Choosing N-representability conditions beyond P, Q and G: 8 electrons in 8 orbitals of the singlet CC#C[N] with its C1–H7 bond stretched to 1.25 Å

The singlet C₃H₃N (SMILES CC#C[N], with its heavy atoms numbered from the left), with its C1–H7 bond stretched from 1.09 to 1.25 Å. Its heavy atoms lie in the xy plane. Bond lengths in Å: C2–C3 1.28; C3–N 1.20; C1–H5 1.09. We keep 8 electrons in 8 localized RHF/6-31G orbitals, and freeze the other 20. Filled in the mean field: 1 = σ(C1–H5), 2 = π(C3–N), 3 = π(C2–C3), 4 = σ(C1–H7). Empty: 5 = σ*(C1–H7), 6 = pz(C2), 7 = π*(C2–C3–N), 8 = σ*(C1–H5).

H = Σ h_pq E_pq + ½ Σ (pq|rs)(E_pq E_rs − δ_qr E_ps), where E_pq = a_p†a_q + b_p†b_q, and a and b annihilate up and down electrons. Our bounds are for this finite model, defined by these rounded integrals, with h_pq = h_qp, (pq|rs) = (qp|rs) = (rs|pq) and all others zero. Repulsion integrals under 15 were replaced by their mean field. All energies are in millihartree.
h11 = −2940, h22 = −2114, h33 = −2472, h44 = −2781, h55 = −2136, h66 = −2327, h77 = −1911, h88 = −2054, h12 = 5, h13 = −31, h14 = −132, h15 = −54, h16 = −49, h17 = 16, h18 = −222, h23 = −103, h25 = −12, h27 = 118, h34 = 102, h35 = 23, h37 = −110, h45 = −254, h47 = −29, h48 = −51, h57 = 26, h58 = −18, h68 = 48, h78 = −29
(11|11) = 670, (11|22) = 137, (11|33) = 255, (11|44) = 394, (11|55) = 404, (11|66) = 284, (11|77) = 193, (11|88) = 627, (22|22) = 576, (22|33) = 264, (22|44) = 135, (22|55) = 137, (22|66) = 257, (22|77) = 440, (22|88) = 134, (33|33) = 508, (33|44) = 248, (33|55) = 254, (33|66) = 483, (33|77) = 408, (33|88) = 248, (44|44) = 624, (44|55) = 591, (44|66) = 264, (44|77) = 189, (44|88) = 393, (55|55) = 603, (55|66) = 269, (55|77) = 192, (55|88) = 404, (66|66) = 570, (66|77) = 389, (66|88) = 275, (77|77) = 504, (77|88) = 188, (88|88) = 636
(14|14) = 18, (15|15) = 20, (16|16) = 15, (18|18) = 156, (27|27) = 106, (36|36) = 21, (37|37) = 92, (45|45) = 159, (48|48) = 18, (58|58) = 19
(11|14) = 17, (11|16) = 58, (11|17) = −16, (11|27) = −25, (11|34) = −17, (11|35) = −19, (11|37) = 45, (11|45) = 102, (11|47) = 15, (11|48) = 26, (22|25) = −17, (22|27) = 98, (22|35) = 15, (22|37) = −80, (22|47) = −18, (33|16) = −29, (33|18) = 32, (33|27) = −70, (33|35) = 34, (33|37) = 68, (33|45) = 34, (33|57) = 17, (44|14) = 24, (44|15) = 27, (44|16) = 25, (44|18) = 86, (44|24) = −15, (44|25) = 15, (44|27) = −25, (44|35) = −33, (44|37) = 43, (44|47) = 35, (44|68) = 20, (55|14) = 17, (55|15) = 21, (55|16) = 25, (55|18) = 95, (55|25) = 15, (55|27) = −25, (55|35) = −34, (55|37) = 45, (55|47) = 33, (55|68) = 21, (66|16) = −37, (66|18) = 39, (66|27) = −62, (66|35) = 29, (66|37) = 76, (66|45) = 44, (66|57) = 19, (77|16) = −22, (77|18) = 20, (77|23) = 28, (77|27) = −33, (77|35) = 26, (77|37) = −51, (77|45) = 21, (77|47) = −23, (88|16) = 53, (88|17) = −15, (88|18) = −21, (88|27) = −24, (88|34) = −17, (88|35) = −19, (88|37) = 43, (88|45) = 104, (88|47) = 15, (88|48) = 20
(14|15) = 17, (14|48) = 15, (14|58) = 15, (15|58) = 17, (18|45) = 42, (18|68) = 23, (23|27) = −26, (23|37) = −26, (34|45) = −16, (45|57) = 16, (48|58) = 17

How cheaply can we bound the energy E of the lowest singlet to within 0.3? The variational 2-RDM (two-electron reduced density matrix) lower bound, or bootstrap, is a semidefinite program. Its unknowns are the one- and two-body moments (expectation values), and it minimizes ⟨H⟩ under conditions that the true state meets. The moments that it finds, the minimizer, need not be those of any state. They can be taken real, and averaged over spin rotations. We start with the sum rules ⟨N⟩ = 8, ⟨E_pq N⟩ = 8⟨E_pq⟩ and ⟨S²⟩ = 0, and with ⟨O†O⟩ ≥ 0 for every O that removes two electrons (the P condition), adds two (Q) or moves one (G). At each step we try further conditions, going on to larger ones, up to a limit, if none gains much. We shortlist them by their results, and from that list keep the cheapest that meets the target, or else the cheapest that gains at least three quarters as much as the best.

For orbital 1, say, α1 = a1†a1, β1 = b1†b1, α1′ = 1 − α1, n1 = E11, m1 = 2 − n1, S1 is its spin, and z1, s1 and d1 project on zero, single and double occupation. A configuration lists the number of electrons in each orbital. The upper bound comes from a trial state, here the lowest singlet eigenvector, at −12595.526. Its main configurations, with their weights rounded down, are 22220000 95.6%, 22202000 1.3%, 20220020 0.86%, 02220002 0.79%, 22020020 0.67%, 22020200 0.25%. Numbers are computed in floating point unless they are called proved. Proved bounds are rounded outwards. Unproved energies and gains can be off by 1 in their last digit, as we round them so that they add up. Working uses the printed numbers, an expectation value given without working uses the unrounded moments, and a 0 may be a small number rounded.

Step 1. P, Q and G give −12599.488, which leaves a gap of 3.962. We show a few of the moments, rounded, in units of 10⁻⁴. We mostly pick ones that differ a lot from the trial state's, or that a test below depends on.
moment | meaning | trial state | minimizer
n6 | electrons in pz(C2) | 60 | 242
m1n6 | holes in σ(C1–H5) times electrons in pz(C2) | 6 | 216
m1n8 | holes in σ(C1–H5) times electrons in σ*(C1–H5) | 348 | 386
m2m3 | holes in π(C3–N) times holes in π(C2–C3) | 6 | 184
m2n7 | holes in π(C3–N) times electrons in π*(C2–C3–N) | 373 | 543
m3n5 | holes in π(C2–C3) times electrons in σ*(C1–H7) | 8 | 273
E73 | an electron from π(C2–C3) to π*(C2–C3–N) | −224 | −234
Against the trial state, the minimizer changes the terms of H that move no electrons by +12.03. Among the others, it saves most on moving an electron from π(C2–C3) to π*(C2–C3–N) (−2.14), then a pair from π(C3–N) to π*(C2–C3–N) (−1.75), then a pair from π(C2–C3) to π*(C2–C3–N) (−1.60).
With K = n5 + n6 + n7 + n8 electrons excited, ⟨K(K − 1)⟩/⟨K⟩ would be 1 for double excitations alone. It is 1.05 in the trial state and 2.72 in the minimizer, whose excitations come in larger bunches.

Erdahl's T2 condition is ⟨O†O + OO†⟩ ≥ 0 for any sum O of products of a creator followed by two annihilators. The three-body terms cancel. The negative eigenvalues of the whole T2 matrix, over spin orbitals, add up to −13116 in those units, with most weight on products of the orbitals 3†27 (2%), 2†36 (2%), 7†36 (1%) and 5†45 (1%).

To find the numbered tests, we scan thousands of simple inequalities at the minimizer, and pick a few that it breaks, favouring short ones with a large estimated gain.

(1) An odd number of electrons in σ(C1–H5), pz(C2) and σ*(C1–H5) leaves a net spin. With Y = m1 − n6 − n8 + 1 and T = S1 + S6 + S8, Y + 2Tz is odd, so its square is at least 1, and averaging over rotations gives 3Y² + 4T² ≥ 3.
⟨Y²⟩ = ⟨1 + 3 m1 − n6 − n8 + 2 z1 + 2 d6 + 2 d8 − 2 m1n6 − 2 m1n8 + 2 n6n8⟩ = 10000 + 3(210) − 242 − 210 + 2(97) + 2(79) + 2(93) − 2(216) − 2(386) + 2(169) = 9850
⟨T²⟩ = ⟨¾ s1 + ¾ s6 + ¾ s8 + 2 S1·S6 + 2 S1·S8 + 2 S6·S8⟩ = ¾(16) + ¾(83) + ¾(24) + 2(−13) + 2(−9) + 2(7) ≈ 62
⟨3Y² + 4T² − 3⟩ = 3(9850) + 4(62) − 30000 = −202, which is impossible. The trial state gives 33.

(2) This tests the amplitude for moving a pair from π(C2–C3) to π*(C2–C3–N) with the T2 operators u = b3†a2a7, v = b7†a2a7 and w = b7†a2a3, writing (u,v) for ⟨u†v + vu†⟩.
(u,u) = ⟨α2β3′α7 + α2′β3α7′⟩ = ⟨½ m2 − ¼ m2m3 − ¼ m2n7 + ¼ m3n7 + ⅓ S2·S3 + ⅓ S2·S7 + ⅓ S3·S7⟩ = ½(308) − ¼(184) − ¼(543) + ¼(434) + ⅓(−11) + ⅓(−8) + ⅓(−5) ≈ 73
(v,v) = ⟨α2α7β7′ + α2′α7′β7⟩ = ⟨½ n7 − d7 + ⅔ S2·S7⟩ = ½(399) − 191 + ⅔(−8) ≈ 3.2
(w,w) = ⟨α2α3β7′ + α2′α3′β7⟩ = ⟨1 − ½ m2 − ½ m3 − ½ n7 + ¼ m2m3 + ¼ m2n7 + ¼ m3n7 + ⅓ S2·S3 + ⅓ S2·S7 + ⅓ S3·S7⟩ = 10000 − ½(308) − ½(330) − ½(399) + ¼(184) + ¼(543) + ¼(434) + ⅓(−11) + ⅓(−8) + ⅓(−5) ≈ 9764
(u,v) = ⟨b7†b3α2′ − b7†b3α7⟩ = ⟨−½ E73n7 + ⅓ E73m2 − ⅙ E72E23⟩ = −½(27) + ⅓(−68) − ⅙(−19) = −33
(u,w) = ⟨−a7†b7†b3a3⟩ = ⟨−½ E73²⟩ = −½(−1818) = 909
(v,w) = ⟨a7†a3 − a7†a3α2′ − a7†a3β7⟩ = ⟨½ E73 − ½ E73n7 − ⅙ E73m2 − ⅙ E72E23⟩ = ½(−234) − ½(27) − ⅙(−68) − ⅙(−19) = −116
For O = 12u + 10v − w, (O,O) = 144(73) + 100(3.2) + 9764 + 240(−33) − 24(909) − 20(−116) = −6820, which is impossible. The trial state gives 294.

T2′ extends T2 by letting each of its two squares add its own single annihilators, on any of the same orbitals, to O. Braces limit O to some orbitals. Three sets in braces give the orbitals for each of O's three factors. Doublet or quartet limits O to that spin. We can ask that a few orbitals have a positive reduced density matrix, with only the electron numbers and spins that the other orbitals can complete. Its higher moments are new unknowns, shared with any other condition on those orbitals.
A condition's cost is its number of Lagrange multipliers: one for an equation or inequality, and r(r + 1)/2 for each spin block with r rows, which makes 6304 for P, Q and G. Its least eigenvalue is that of its matrix at the current minimizer, in the moments' units, with a row for each distinct product of operators. Its gain is the rise in the bound when we add it and solve again. A density matrix has a row for each allowed state. Higher moments are chosen to make the least eigenvalue as large as possible, even where kept conditions share them.
To search for good orbitals for a type of condition, we estimate the gains of many choices, solve with up to three of the most promising, and list the best. Other candidates may just take the orbitals of a numbered test. In all we solve with 9 conditions, and list 7.
condition | cost | least eigenvalue | gain
(1) alone | 1 | – | 0.076
quartet T2 on {2,3,7} | 45 | −36 | 0.887
T2 on {3,7}†{2}{3,7} | 46 | −35 | 0.715
density matrix of {1,6,8} | 105 | −2.7 | 0.426
quartet T2 on {2,3,6,7} | 300 | −40 | 1.254
T2 on {3,5,7}†{3,7}{2,3,7} | 345 | −37 | 0.981
T2′ on {2,3,7} | 606 | −56 | 1.462
We keep quartet T2 on {2,3,6,7}, and the gap falls to 2.708.

Step 2.
moment | meaning | trial state | minimizer
z1 | σ(C1–H5) empty | 85 | 97
m2n7 | holes in π(C3–N) times electrons in π*(C2–C3–N) | 373 | 447
m4n7 | holes in σ(C1–H7) times electrons in π*(C2–C3–N) | 12 | 229
n5n7 | electrons in σ*(C1–H7) times electrons in π*(C2–C3–N) | 11 | 244
E72² | a pair from π(C3–N) to π*(C2–C3–N) | −1872 | −1983
⟨K(K − 1)⟩/⟨K⟩ is 2.20, against 1.05 in the trial state.

The negative eigenvalues of T2 add up to −7447, led by 4†18 (2%), 5†45 (2%), 1†45 (2%) and 4†45 (2%).

(3) An odd number of electrons in π(C3–N), π(C2–C3) and π*(C2–C3–N) leaves a net spin. With Y = m2 + m3 − n7 − 1 and T = S2 + S3 + S7, Y + 2Tz is odd, so 3Y² + 4T² ≥ 3.
⟨Y²⟩ = ⟨1 − m2 − m3 + 3 n7 + 2 z2 + 2 z3 + 2 d7 + 2 m2m3 − 2 m2n7 − 2 m3n7⟩ = 10000 − 247 − 274 + 3(375) + 2(104) + 2(124) + 2(178) + 2(43) − 2(447) − 2(346) = 9916
⟨T²⟩ = ⟨¾ s2 + ¾ s3 + ¾ s7 + 2 S2·S3 + 2 S2·S7 + 2 S3·S7⟩ = ¾(38) + ¾(27) + ¾(19) + 2(−6) + 2(−6) + 2(−3) = 33
⟨3Y² + 4T² − 3⟩ = 3(9916) + 4(33) − 30000 = −120, which is impossible. The trial state gives 14.9.

(4) This tests the amplitude for moving two electrons from σ(C1–H5) and σ*(C1–H7) to σ(C1–H7) and σ*(C1–H5) with the T2 operators u = b1†a1b8, v = b4†a1b5 and w = a4†a1a5.
(u,u) = ⟨α1β1′β8 + α1′β1β8′⟩ = ⟨½ m1 − z1 − ⅔ S1·S8⟩ = 12
(v,v) = ⟨α1β4′β5 + α1′β4β5′⟩ = ⟨½ m1 − ¼ m1m4 − ¼ m1n5 + ¼ m4n5 + ⅓ S1·S4 − ⅓ S1·S5 − ⅓ S4·S5⟩ = 213
(w,w) = ⟨α1α4′α5 + α1′α4α5′⟩ = ⟨½ m1 − ¼ m1m4 − ¼ m1n5 + ¼ m4n5 − ⅓ S1·S4 + ⅓ S1·S5 − ⅓ S4·S5⟩ = 222
(u,v) = ⟨−b4†b8†b5b1⟩ = ⟨−⅙ E41E85 + ⅙ E81E45⟩ = 51
(u,w) = ⟨a4†b8†b1a5⟩ = ⟨⅙ E41E85 + ⅓ E81E45⟩ = 36
(v,w) = ⟨a4†b5†b4a5⟩ = ⟨−⅔ S4·S5⟩ = 6
For O = 8u − 2v − w, (O,O) = 64(12) + 4(213) + 222 − 32(51) − 16(36) + 4(6) = −342, which is impossible. The trial state gives 240. Mixing in 342/582 ≈ 59% of the trial state would repair it, so alone it can close at most that much of the gap.

We solve with 10 conditions, and list 8.
condition | cost | least eigenvalue | gain
(4) alone | 1 | – | 0.053
(3) alone | 1 | – | 0.050
(4) with any coefficients | 6 | −5.0 | 0.059
density matrix of {2,3,7} | 105 | −0.79 | 0.357
quartet T2 on {1,4,5,8} | 300 | −14 | 0.266
density matrices of {1,4,5}, {1,4,8} and {2,3,7} | 315 | −0.96 | 0.620
quartet T2 on {1,4,5,7,8}†{1,5,8}{4,5,8} | 465 | −15 | 0.319
T2′ on {2,3,7} | 606 | −12 | 0.272
We keep the density matrices of {1,4,5}, {1,4,8} and {2,3,7}, and the gap falls to 2.088.

Step 3.
moment | meaning | trial state | minimizer
m4n7 | holes in σ(C1–H7) times electrons in π*(C2–C3–N) | 12 | 248
n5n7 | electrons in σ*(C1–H7) times electrons in π*(C2–C3–N) | 11 | 247
n5n8 | electrons in σ*(C1–H7) times electrons in σ*(C1–H5) | 21 | 52
E61 | an electron from σ(C1–H5) to pz(C2) | 16 | −53
E41E85 | electrons from σ(C1–H5) to σ(C1–H7) and from σ*(C1–H7) to σ*(C1–H5) | −96 | −151
⟨K(K − 1)⟩/⟨K⟩ is 2.15, against 1.05 in the trial state.

T1 is like T2, but for products of three annihilators. The negative eigenvalues of T1 add up to −1323, led by 367 (7%), 145 (6%), 158 (5%) and 168 (5%). Those of T2 add up to −6473, led by 5†45 (2%), 4†35 (2%), 4†45 (2%) and 8†45 (2%).

(5) This tests the amplitude for moving two electrons from σ(C1–H5) and σ*(C1–H7) to σ(C1–H7) and σ*(C1–H5) with the T2 operators u = E85a4, v = E14a4 and w = E58a4.
(u,u) = ⟨n5 − ½ m4n5 + ½ m4n8 − ½ n5n8 − 2 S5·S8⟩ = 308 − ½(586) + ½(48) − ½(52) − 2(−2) = 17
(v,v) = ⟨½ m1 + z4 − ½ m1m4⟩ = ½(206) + 143 − ½(47) = 222.5
(w,w) = ⟨n8 + ½ m4n5 − ½ m4n8 − ½ n5n8 − 2 S5·S8⟩ = 199 + ½(586) − ½(48) − ½(52) − 2(−2) = 446
(u,v) = ⟨½ E41E85⟩ = ½(−151) = −75.5
(u,w) = ⟨E85²⟩ = 61
(v,w) = ⟨½ E14E85⟩ = ½(−16) = −8
For O = 7u + 2v − w, (O,O) = 49(17) + 4(222.5) + 446 + 28(−75.5) − 14(61) − 4(−8) = −767, which is impossible. The trial state gives 332. So alone it can close at most 767/1099 ≈ 70% of the gap.

We solve with 16 conditions, and list 10.
condition | cost | least eigenvalue | gain
(5) alone | 1 | – | 0.037
(5) with any coefficients | 6 | −14 | 0.037
quartet T2 on {4,5,7} | 45 | −9.6 | 0.040
density matrix of {2,3,7} | 105 | 0 | 0.000
quartet T2 on {3,5,8}†{1,5,8}{4,5,8} | 171 | −8.3 | 0.092
density matrices of {1,5,8}, {4,5,7} and {4,5,8} | 315 | −2.5 | 0.214
T2′ on {4,5,7} | 606 | −31 | 0.048
T1 on {1,4,5,6,8} | 875 | −21 | 0.469
T2 on {3,4,5,8}†{1,4}{1,5,8} | 1200 | −13 | 0.180
quartet T2 on {2,3,4,5,7} | 1275 | −21 | 0.306
The last addition has cut the gain of the density matrix of {2,3,7} from 0.357 to 0.000. We keep T1 on {1,4,5,6,8}, and the gap falls to 1.619.

Step 4.
moment | meaning | trial state | minimizer
d7 | π*(C2–C3–N) doubly occupied | 162 | 175
m4n7 | holes in σ(C1–H7) times electrons in π*(C2–C3–N) | 12 | 237
n5n7 | electrons in σ*(C1–H7) times electrons in π*(C2–C3–N) | 11 | 230
E61 | an electron from σ(C1–H5) to pz(C2) | 16 | −15
E72² | a pair from π(C3–N) to π*(C2–C3–N) | −1872 | −1956
Against the trial state, the minimizer changes the terms of H that move no electrons by +5.32. Among the others, it saves most on moving a pair from π(C3–N) to π*(C2–C3–N) (−0.88), then an electron from σ(C1–H5) to pz(C2) (−0.59), then an electron from π(C2–C3) to σ*(C1–H7) (−0.50).
⟨K(K − 1)⟩/⟨K⟩ is 1.98, against 1.05 in the trial state.

The negative eigenvalues of T1 add up to −1110, led by 367 (8%), 128 (5%), 345 (5%) and 278 (5%). Those of T2 add up to −5128, led by 5†45 (2%), 7†45 (2%), 3†45 (2%) and 4†45 (2%).

(6) This tests the amplitude for moving an electron from σ(C1–H7) to π*(C2–C3–N) with the T2 operators u = b7†a4a5, v = b7†a5a7, w = b7†a4a7 and x = b5†a5a7.
(u,u) = ⟨α4α5β7′ + α4′α5′β7⟩ = ⟨½ n5 − ¼ m4n5 + ¼ m4n7 − ¼ n5n7 + ⅓ S4·S5 + ⅓ S4·S7 + ⅓ S5·S7⟩ = 5
(v,v) = ⟨α5α7β7′ + α5′α7′β7⟩ = ⟨½ n7 − d7 + ⅔ S5·S7⟩ = 9
(w,w) = ⟨α4α7β7′ + α4′α7′β7⟩ = ⟨½ n7 − d7 + ⅔ S4·S7⟩ = 9
(x,x) = ⟨α5β5′α7 + α5′β5α7′⟩ = ⟨½ n5 − d5 + ⅔ S5·S7⟩ = 10
(u,v) = ⟨−a7†a4α5 + a7†a4β7⟩ = ⟨½ E74n7 − ⅙ E74n5 + ⅙ E54E75⟩ = 10
(u,w) = ⟨a7†a5 − a7†a5α4′ − a7†a5β7⟩ = ⟨½ E75 − ½ E75n7 − ⅙ E75m4 − ⅙ E74E45⟩ = −9
(u,x) = ⟨a7†b7†b5a4⟩ = ⟨½ E74E75⟩ = −2
(v,w) = ⟨a5†a4α7 − a5†a4β7⟩ = ⟨−⅙ E54n7 − ⅓ E74E57⟩ = 0
(v,x) = ⟨b7†b5 − b7†b5α5 − b7†b5α7⟩ = ⟨½ E75 − ½ E75n7 − ½ n5E75⟩ = −9
(w,x) = ⟨−a5†b7†b5a4⟩ = ⟨−⅙ E74n5 − ⅓ E54E75⟩ = 4
For O = 3u − 3v + 2w − x, (O,O) = 9(5) + 9(9) + 4(9) + 10 − 18(10) + 12(−9) − 6(−2) − 12(0) + 6(−9) − 4(4) = −174, which is impossible. The trial state gives 86.

We solve with 15 conditions, and list 10.
condition | cost | least eigenvalue | gain
(6) with any coefficients | 10 | −7.4 | 0.024
quartet T2 on {2,4,5,7} | 300 | −11 | 0.119
density matrices of {2,4,5}, {2,4,7}, {3,4,5} and {4,5,7} | 420 | −2.6 | 0.316
T2 on {4,5,7} | 423 | −18 | 0.037
T2′ on {4,5,7} | 606 | −27 | 0.044
quartet T2 on {1,3,5,7}†{2,4,5,7}{3,4,5,7} | 820 | −18 | 0.166
T2 on {2,3,5,7}†{4,5}{3,4,7} | 1200 | −15 | 0.133
density matrices of {2,4,5,7} and {3,4,5,7} | 1890 | −1.5 | 0.514
T1 on {1,3,4,5,6,7} | 2695 | −22 | 0.291
quartet T2 on {1,2,3,4,5,7} | 4095 | −23 | 0.396
We keep the density matrices of {2,4,5,7} and {3,4,5,7}, and the gap falls to 1.105.

Step 5.
moment | meaning | trial state | minimizer
d6 | pz(C2) doubly occupied | 29 | 41
m1n6 | holes in σ(C1–H5) times electrons in pz(C2) | 6 | 79
n6n8 | electrons in pz(C2) times electrons in σ*(C1–H5) | 2 | 68
E72² | a pair from π(C3–N) to π*(C2–C3–N) | −1872 | −1928
E61m2 | an electron from σ(C1–H5) to pz(C2), times holes in π(C3–N) | 9 | 80
⟨K(K − 1)⟩/⟨K⟩ is 1.41, against 1.05 in the trial state.

The negative eigenvalues of T1 add up to −588, led by 367 (8%), 136 (7%), 148 (6%) and 458 (6%). Those of T2 add up to −2358, led by 8†36 (3%), 1†27 (2%), 6†18 (2%) and 3†18 (2%).

(7) This tests the amplitude for moving an electron from σ(C1–H5) to pz(C2) with the T2′ operators u = E61a6, v = n6a1, w = m2a6 and x = n7a6.
(u,u) = ⟨n6 − d6 − 2 S1·S6⟩ = 89 − 41 − 2(1) = 46
(v,v) = ⟨n6 + 2 d6⟩ = 89 + 2(41) = 171
(w,w) = ⟨m2 + 2 z2⟩ = 212 + 2(97) = 406
(x,x) = ⟨n7 + 2 d7⟩ = 359 + 2(171) = 701
(u,v) = ⟨−½ n6 − d6⟩ = −½(89) − 41 = −85.5
(u,w) = ⟨E61m2⟩ = 80
(u,x) = ⟨E61n7⟩ = 38
(v,w) = ⟨−½ E61m2⟩ = −½(80) = −40
(v,x) = ⟨−½ E61n7⟩ = −½(38) = −19
(w,x) = ⟨m2n7⟩ = 401
For O = 13u + 6v − 3w + x, (O,O) = 169(46) + 36(171) + 9(406) + 701 + 156(−85.5) − 78(80) + 26(38) − 36(−40) + 12(−19) − 6(401) = −1499, which is impossible. The trial state gives 1658.

We solve with 12 conditions, and list 9.
condition | cost | least eigenvalue | gain
T2′ on {2,6,7}†{6}{1,2,7} | 396 | −5.5 | 0.013
density matrices of {1,2,6}, {1,3,8}, {1,6,8} and {1,7,8} | 420 | −0.76 | 0.084
T2 on {1,2,3,6,7}†{1,6}{2,3,6,8} | 3480 | −11 | 0.052
quartet T2 on {1,2,3,5,6,7}†{1,3,6,7,8}{2,3,6,7,8} | 4095 | −9.5 | 0.220
quartet T2 on {1,2,3,4,5,7} | 4095 | −9.3 | 0.113
T1 on {1,3,4,5,6,7,8} | 6958 | −15 | 0.392
quartet T2 on {1,2,3,6,7,8}†{1,3,4,6,7,8}{2,3,4,6,7,8} | 8001 | −11 | 0.283
T2′ on {1,3,6,7,8}†{6,7,8}{1,2,3,7} | 9668 | −13 | 0.129
T1 on {1,3,4,6}{1,3,4,7,8}{2,3,4,5,6,7,8} | 9691 | −16 | 0.386
We keep T1 on {1,3,4,5,6,7,8}, and the gap falls to 0.713.

Step 6.
moment | meaning | trial state | minimizer
m1m3 | holes in σ(C1–H5) times holes in π(C2–C3) | 4 | 53
m1n7 | holes in σ(C1–H5) times electrons in π*(C2–C3–N) | 7 | 60
m3n8 | holes in π(C2–C3) times electrons in σ*(C1–H5) | 5 | 54
E61 | an electron from σ(C1–H5) to pz(C2) | 16 | −1
E72² | a pair from π(C3–N) to π*(C2–C3–N) | −1872 | −1914
⟨K(K − 1)⟩/⟨K⟩ is 1.33, against 1.05 in the trial state.

The negative eigenvalues of T1 add up to −126, led by 267 (10%), 237 (10%), 128 (9%) and 367 (9%). Those of T2 add up to −748, led by 2†36 (3%), 7†26 (3%), 3†23 (3%) and 3†26 (3%).

Three-positivity is ⟨O†O⟩ ≥ 0 for every O with terms of degree one and three, with the three-body moments as new unknowns.
We solve with 14 conditions, and list 11.
condition | cost | least eigenvalue | gain
density matrices of {1,2,3}, {1,2,6}, {1,3,6} and {1,6,8} | 420 | −0.48 | 0.024
density matrix of {1,2,6,7} | 945 | −0.22 | 0.115
quartet T2 on {1,2,3,6,7} | 1275 | −6.5 | 0.046
three-positivity on {1,2,6,7} | 5732 | −8.1 | 0.093
T2 on {1,2,3,5,6,7}†{2,6,7}{1,2,3,6,7} | 9486 | −11 | 0.125
T1 on {1,3,4,6}{1,3,4,7,8}{2,3,4,5,6,7,8} | 9691 | −4.7 | 0.061
all of T1 | 15792 | −9.7 | 0.161
three-positivity on {1,2,3,6,7} | 21330 | −15 | 0.202
quartet T2 | 25200 | −9.4 | 0.170
T2′ on {1,2,3,6,7,8}†{2,6,7}{1,2,3,4,7,8} | 25416 | −21 | 0.175
T2 on {1,2,3,5,6,7}†{1,2,3,7,8}{1,2,3,4,6,7} | 42240 | −12 | 0.207
We keep all of T1, and the gap falls to 0.552.

Step 7.
moment | meaning | trial state | minimizer
m1m3 | holes in σ(C1–H5) times holes in π(C2–C3) | 4 | 59
m1n7 | holes in σ(C1–H5) times electrons in π*(C2–C3–N) | 7 | 85
n7n8 | electrons in π*(C2–C3–N) times electrons in σ*(C1–H5) | 7 | 79
E61 | an electron from σ(C1–H5) to pz(C2) | 16 | 2
E72² | a pair from π(C3–N) to π*(C2–C3–N) | −1872 | −1905
Against the trial state, the minimizer changes the terms of H that move no electrons by +1.85. Among the others, it saves most on moving a pair from π(C3–N) to π*(C2–C3–N) (−0.34), then an electron from σ(C1–H5) to pz(C2) (−0.29), then two electrons from σ(C1–H5) and σ(C1–H7) to σ*(C1–H7) and σ*(C1–H5) (−0.25).
⟨K(K − 1)⟩/⟨K⟩ is 1.35, against 1.05 in the trial state.

The negative eigenvalues of T2 add up to −330, led by 8†18 (4%), 7†77 (4%), 1†18 (3%) and 7†27 (3%).

condition | cost | least eigenvalue | gain
density matrices of {1,2,3}, {1,2,4}, {1,2,6} and {1,6,8} | 420 | −0.30 | 0.009
quartet T2 | 25200 | −3.8 | 0.071
T2 on {1,2,3,5,6,7}†{1,2,3,7,8}{1,2,3,4,6,7} | 42240 | −10 | 0.107
T2 on {1,3,4,5,6,7,8}†{1,3,5,6,7,8}{3,4,5,6,7,8} | 65163 | −7.0 | 0.160
We keep T2 on {1,3,4,5,6,7,8}†{1,3,5,6,7,8}{3,4,5,6,7,8}, and the gap falls to 0.392.

Step 8.
moment | meaning | trial state | minimizer
n6 | electrons in pz(C2) | 60 | 73
m3m4 | holes in π(C2–C3) times holes in σ(C1–H7) | 8 | 22
m3n5 | holes in π(C2–C3) times electrons in σ*(C1–H7) | 8 | 25
E61 | an electron from σ(C1–H5) to pz(C2) | 16 | 4
E72² | a pair from π(C3–N) to π*(C2–C3–N) | −1872 | −1899

The negative eigenvalues of T2 add up to −117, led by 3†23 (5%), 7†77 (4%), 2†22 (4%) and 2†36 (4%).

condition | cost | least eigenvalue | gain
three-positivity on {1,2,3,6,7} | 21330 | −4.0 | 0.071
quartet T2 | 25200 | −2.5 | 0.025
T2 on {1,2,3,5,6,7}†{1,2,3,7,8}{1,2,3,4,6,7} | 42240 | −4.0 | 0.052
T2 on {1,2,3,4,6,7,8}†{1,2,3,4,6,7}{1,2,3,6,7,8} | 65163 | −4.5 | 0.067
We keep three-positivity on {1,2,3,6,7}, and the gap falls to 0.321.

We stop here, as the program now has too many unknowns.

These eight additions cost 112623, and fall short of the target. Leaving out each addition in turn would lose 0.000, 0.005, 0.000, 0.035, 0.000, 0.088, 0.098 and 0.071. For comparison, P, Q and G would leave 0.692 with all of T1 at a cost of 15792, or 0.043 with all of T2′ at a cost of 164856.

For the conditions that we kept, the Lagrange multipliers write H as a constant plus terms with nonnegative expectation values (a sum-of-squares certificate, too long to print). Rounding them and the trial state, checking in exact arithmetic and rounding the result outwards proves −12595.848 ≤ E ≤ −12595.526.
Evaluating the certificate in the trial state shows where the remaining gap is, rounded so as to add up: 0.010 in P, 0.019 in Q, 0.093 in G, 0.006 in the density matrices of {1,4,5}, {1,4,8} and {2,3,7}, 0.030 in the density matrices of {2,4,5,7} and {3,4,5,7}, 0.055 in all of T1, 0.064 in T2 on {1,3,4,5,6,7,8}†{1,3,5,6,7,8}{3,4,5,6,7,8} and 0.044 in three-positivity on {1,2,3,6,7}. The other conditions have under 0.001 each.